Density-matrix conditions for a six-site cluster with nine bonds in the Hubbard model

The six sites have one orbital each, and the nine bonds are 1–2–3–4–5–6, 1–5, 1–6, 3–6 and 4–6. The Hamiltonian is H = −t Σ hᵢⱼ + Σ εᵢnᵢ + U Σ nᵢ↑nᵢ↓, where hᵢⱼ = Σσ (c†ᵢσ cⱼσ + h.c.) hops along a bond. Here t = −1 and U = 3, so energies are in units of |t|. The site energy εᵢ is −1 on sites 1 and 3, and 0 elsewhere.

We bound E₀, the lowest energy of this finite lattice model with four electrons and any spin, by minimizing ⟨H⟩ under conditions that every two-electron density matrix obeys. The dual solutions are verified in interval arithmetic.

Bounds are rounded outwards (lower ones down, upper ones up). Gaps, gains and their percentages come from the printed numbers, and those marked ≤ are rounded up.

The one-electron levels are −2.573, −2, −0.897, 0, 0.605 and 2.865, so four free electrons close a shell below a gap of 1.103. The best determinant found, which breaks spin symmetry with |n↑ − n↓| up to 0.39, gives E₀ ≤ −6.8757 and a numerical eigenvector of spin 0 over 225 determinants gives E₀ ≤ −7.4038, a correlation energy of 0.5281.

Averaged over spin rotations and the symmetry (1↔3, 4↔5), the one- and two-electron density matrices have 204 distinct entries, which fix ⟨H⟩ and are tied by ⟨Σnᵢ⟩ = 4 and ⟨c†c(Σnᵢ − 4)⟩ = 0. Condition D asks for ⟨A†A⟩ ≥ 0 for every combination A of products cc, which gives blocks of 21 singlet and 15 triplet pairs. Alone, it lets all 6 electron pairs take the ground state of two electrons with the one-body terms divided by 3. That energy is at least −1.4914 for a singlet and −1.5242 for a triplet, so E₀ ≥ 6×(−1.5242) = −9.1452.

Q does the same for c†c†, and G for c†c less a constant, with 36 charge and 36 spin operators. T1 and T2 ask for ⟨A†A + AA†⟩ ≥ 0 with A made of ccc or of c†cc, in which three-electron terms cancel; T2 has 216 spin-½ and 90 spin-3/2 operators. Symmetry splits the blocks further.

conditions | largest block | seconds | E₀ ≥ | gap/correlation energy
DQ | 13 | 0.09 | −7.828 | 80%
DG | 20 | 0.2 | −7.4750 | 13%
DQG | 20 | 0.2 | −7.4563 | 9.9%
DQG + T1 | 36 | 0.3 | −7.4340 | 5.7%
DQG + T2 terms within a bond | 31 | 0.2 | −7.4563 | 9.9%
DQG + T2 terms on any two sites | 52 | 0.3 | −7.4492 | 8.6%
DQG + T1 + T2 | 112 | 1.5 | −7.4069 | 0.59%

The optima found violate the missing conditions by these lowest eigenvalues, for A with a unit vector of coefficients over distinct products of spin orbitals.

optimum | Q (singlet, triplet) | G (charge, spin) | T1 (spin ½, 3/2) | T2 (spin ½, 3/2)
D | −1.0, ≈ 0 | −2.0, ≈ 0 | −1.0, ≈ 0 | −2.0, ≈ 0
DQ | imposed | −0.076, −0.12 | −0.059, −0.042 | −0.15, −0.14
DG | −0.038, ≥ 0 | imposed | −0.041, −0.0034 | −0.058, −0.014
DQG | imposed | imposed | −0.016, ≥ 0 | −0.025, −0.011
DQG + T1 | imposed | imposed | imposed | −0.0089, −0.0059

A most violated T2 operator at the DQG optimum has 0.2%, 59.3% and 40.5% of its weight on one, two and three sites. Of the 0.0494 that T1 and T2 gain together, T1 alone brings 45% and T2 within bonds 0%. Taking one block out of DQG lowers its unrounded bound by 0.297 for D's singlets, 0.122 for G's spin block, 0.021 for D's triplets, 0.019 for Q's singlets and 0.019 for G's charge block, and by under 0.001 for Q's triplets. Some of the uncertified optimal moments compare with the symmetry-averaged trial state's as follows.

moment | DQ | DQG | all five | trial state
⟨n₁⟩ | 0.866 | 0.873 | 0.878 | 0.879
⟨n₂⟩ | 0.482 | 0.470 | 0.468 | 0.468
⟨n₄⟩ | 0.632 | 0.633 | 0.634 | 0.634
⟨n₆⟩ | 0.524 | 0.520 | 0.507 | 0.506
⟨n₁↑n₁↓⟩ | 0.072 | 0.111 | 0.121 | 0.122
⟨n₂↑n₂↓⟩ | 0.006 | 0.018 | 0.022 | 0.022
⟨n₄↑n₄↓⟩ | 0.022 | 0.032 | 0.038 | 0.039
⟨n₆↑n₆↓⟩ | 0.006 | 0.021 | 0.024 | 0.025
⟨h₁₂⟩ | −0.923 | −0.935 | −0.934 | −0.935
⟨h₁₅⟩ | −0.849 | −0.849 | −0.873 | −0.875
⟨h₁₆⟩ | −0.941 | −0.928 | −0.938 | −0.940
⟨h₄₅⟩ | −1.156 | −1.097 | −1.123 | −1.127
⟨h₄₆⟩ | −0.056 | −0.083 | −0.065 | −0.062
⟨S₁·S₂⟩ | −0.156 | −0.117 | −0.113 | −0.113
⟨S₁·S₅⟩ | −0.119 | −0.090 | −0.090 | −0.090
⟨S₁·S₆⟩ | −0.180 | −0.126 | −0.126 | −0.126
⟨S₄·S₅⟩ | −0.250 | −0.182 | −0.198 | −0.200
natural occupation 1 | 1.916 | 1.916 | 1.919 | 1.920
natural occupation 2 | 1.855 | 1.816 | 1.861 | 1.865
natural occupation 3 | 0.085 | 0.135 | 0.106 | 0.101
natural occupation 4 | 0.077 | 0.078 | 0.066 | 0.065

As the electron number N varies, the first three rungs give these lower bounds.

N | best determinant | trial spin | E₀ ≤ | DQ | DG | DQG | last gap/correlation energy
2 | −4.57258 | 0 | −4.69603 | −4.69604 | −4.69604 | −4.69604 | ≤0.01%
3 | −6.021 | 1/2 | −6.300 | −6.448 | −6.333 | −6.316 | 5.7%
4 | −6.8757 | 0 | −7.4038 | −7.828 | −7.4750 | −7.4563 | 9.9%
5 | −7.155 | 1/2 | −7.664 | −8.357 | −7.886 | −7.864 | 39%
6 | −6.244 | 0 | −6.988 | −7.915 | −7.330 | −7.239 | 34%